¹⁰⁹Xe in the g9/2–d5/2 shell model with a Gaussian force

¹⁰⁹Xe is modelled as 14 protons and 15 neutrons outside an inert ⁸⁰Zr core, in the finite basis of the orbits 0g9/2 and 1d5/2 at ε = 0 and 3 MeV. They interact only through the force v exp(−r₁₂²/(0.8 b)²), for oscillator orbitals of length b, with v = −40, −40, 0 and 0 MeV in triplet-even, singlet-even, triplet-odd and singlet-odd states. Bound the ground-state energy E, the lowest of 172 levels.

Bounds are rounded outwards (lower ones down, upper ones up). Gaps come from the printed numbers.

Diagonal elements of the interaction V, in MeV:
g9/2–g9/2, J = 0…9: −1.63, −0.94, −0.63, −0.58, −0.32, −0.46, −0.20, −0.55, −0.15, −1.35
g9/2–d5/2, J = 2…7: −0.61, −0.56, −0.24, −0.58, −0.17, −1.31 (T = 0) and −0.88, −0.16, −0.34, −0.05, −0.20, 0 (T = 1)
d5/2–d5/2, J = 0…5: −1.31, −0.76, −0.43, −0.57, −0.22, −1.08
Between J = 0 pairs in g9/2, d5/2, V ≈ [−1.63, −0.59; −0.59, −1.31].

Average over all determinants of protons (g9/2)¹⁰ (d5/2)⁴, neutrons (g9/2)¹⁰ (d5/2)⁵. Pair counts times means of the unrounded V, isospin 0 then 1, are 55·(−0.83333) + 135·(−0.28508) for g9/2–g9/2, 45·(−0.62162) + 135·(−0.19663) for g9/2–d5/2 and (35/3)·(−0.86628) + (73/3)·(−0.35997) for d5/2–d5/2. With Σε = 27, this centroid gives E ≤ −130.70.

H is the sum over 406 pairs of V + (ε₁ + ε₂)/28, whose lowest eigenvalues, with their (J, T), are at least −2.012 (0, 1), −1.399 (7, 0), −1.352 (9, 0) and −1.122 (1, 0). So E ≥ 406·(−2.012) ≥ −816.88. By Sasaki's bound one pair state holds at most (29 − 1)/2 = 14 pairs, so filling the multiplets gives E ≥ 42·(−2.012) + 210·(−1.399) + 154·(−1.352) ≥ −586.51.

Minimizing ⟨H⟩ over two-body density matrices that obey necessary conditions gives a lower bound. Coupled to good angular momentum, the matrix has 44 entries, with ⟨T²⟩ ≥ 3/4. D, Q and G require ⟨O†O⟩ ≥ 0 for O = aa, a†a† and a†a, and T1 and T2 require ⟨O†O + OO†⟩ ≥ 0 for a†a†a† and a†a†a, in blocks labelled by the rank and isospin of O. Where a row's optimum clearly violates a block not yet imposed, one is named.
conditions | blocks, largest size | E ≥ | gap | violated eigenvalue | time
D | 16, 3 | −816.75 | 47542% | G(1, 0): −28 | 10 ms
DQ | 32, 3 | −133.32 | 82% | G(1, 0): −0.24 | 30 ms
DG | 36, 4 | −134.52 | 165% | Q(0, 1): −0.069 | 60 ms
DQG | 52, 4 | −132.76 | 43% | T2(5/2, 1/2): −0.12 | 70 ms
+T1 | 76, 16 | −132.76 | 43% | T2(5/2, 1/2): −0.12 | 0.2 s
+T2 | 103, 50 | −132.56 | 29% | – | 0.9 s
From above, Hartree–Fock (0.3 s) gives −131.54 and diagonalization (172 states, 0.1 s) gives −132.14. So −132.56 ≤ E ≤ −132.14 MeV, with the lower bound from the +T2 row, whose own certificate isn't printed. Gaps to that upper bound are shares of 1.44 MeV, the trial state's gain below the centroid.

In the trial state, the DQG certificate's squares make up its gap of 0.62 MeV (G 56%, Q 44%). Of its 20 G blocks, these matter most. Listed, from unrounded values, are the lowest eigenvalue at the DQ optimum, the MeV lost if the block is dropped, its squares' value in the trial state, and the main transitions in its leading square.
block | eigenvalue | loss | value | transitions
(3, 0) | −0.24 | 0.046 | 0.08 | 93% d5/2→g9/2, 6% d5/2→d5/2
(4, 0) | −0.01 | 0.021 | 0.04 | 99% d5/2→g9/2
(5, 0) | −0.24 | 0.017 | 0.09 | 62% d5/2→d5/2, 35% d5/2→g9/2
(1, 1) | 0.002 | 0.0095 | 0.13 | 56% d5/2→d5/2, 44% g9/2→g9/2

The orbits' occupations (uncertified), and the number of pairs in the fullest J = 0 isotriplet, with I the total spin:
optimum | g9/2 | d5/2 | pairs | ⟨I²⟩
DQ | 19.89 | 9.11 | 4.64 | −28.0
DQG | 19.95 | 9.05 | 3.18 | 17.4
+T1 | 19.95 | 9.05 | 3.18 | 17.4
+T2 | 19.96 | 9.04 | 3.14 | 8.3
Hartree–Fock | 20.00 | 9.00 | 3.00 | 13.8
diagonalization | 19.97 | 9.03 | 3.02 | 8.8

The lowest level of each of these spins, with the same H, has these two lower bounds and upper bound:
I | DQG | +T2 | E ≤
1/2 | −132.57 | −132.52 | −130.64
3/2 | −132.62 | −132.55 | −130.56
5/2 | −132.70 | −132.56 | −132.14
7/2 | −132.75 | −132.38 | −131.12
9/2 | −132.45 | −132.10 | −131.09
11/2 | −131.80 | −131.73 | −130.64
13/2 | −131.04 | −131.04 | −131.01
These figures can't order I = 1/2, 3/2 or 7/2 against I = 5/2. Above the I = 5/2 level, I = 9/2 lies at 0.04 to 1.47, I = 13/2 lies at 1.10 to 1.55 and I = 11/2 lies at 0.41 to 1.92 MeV.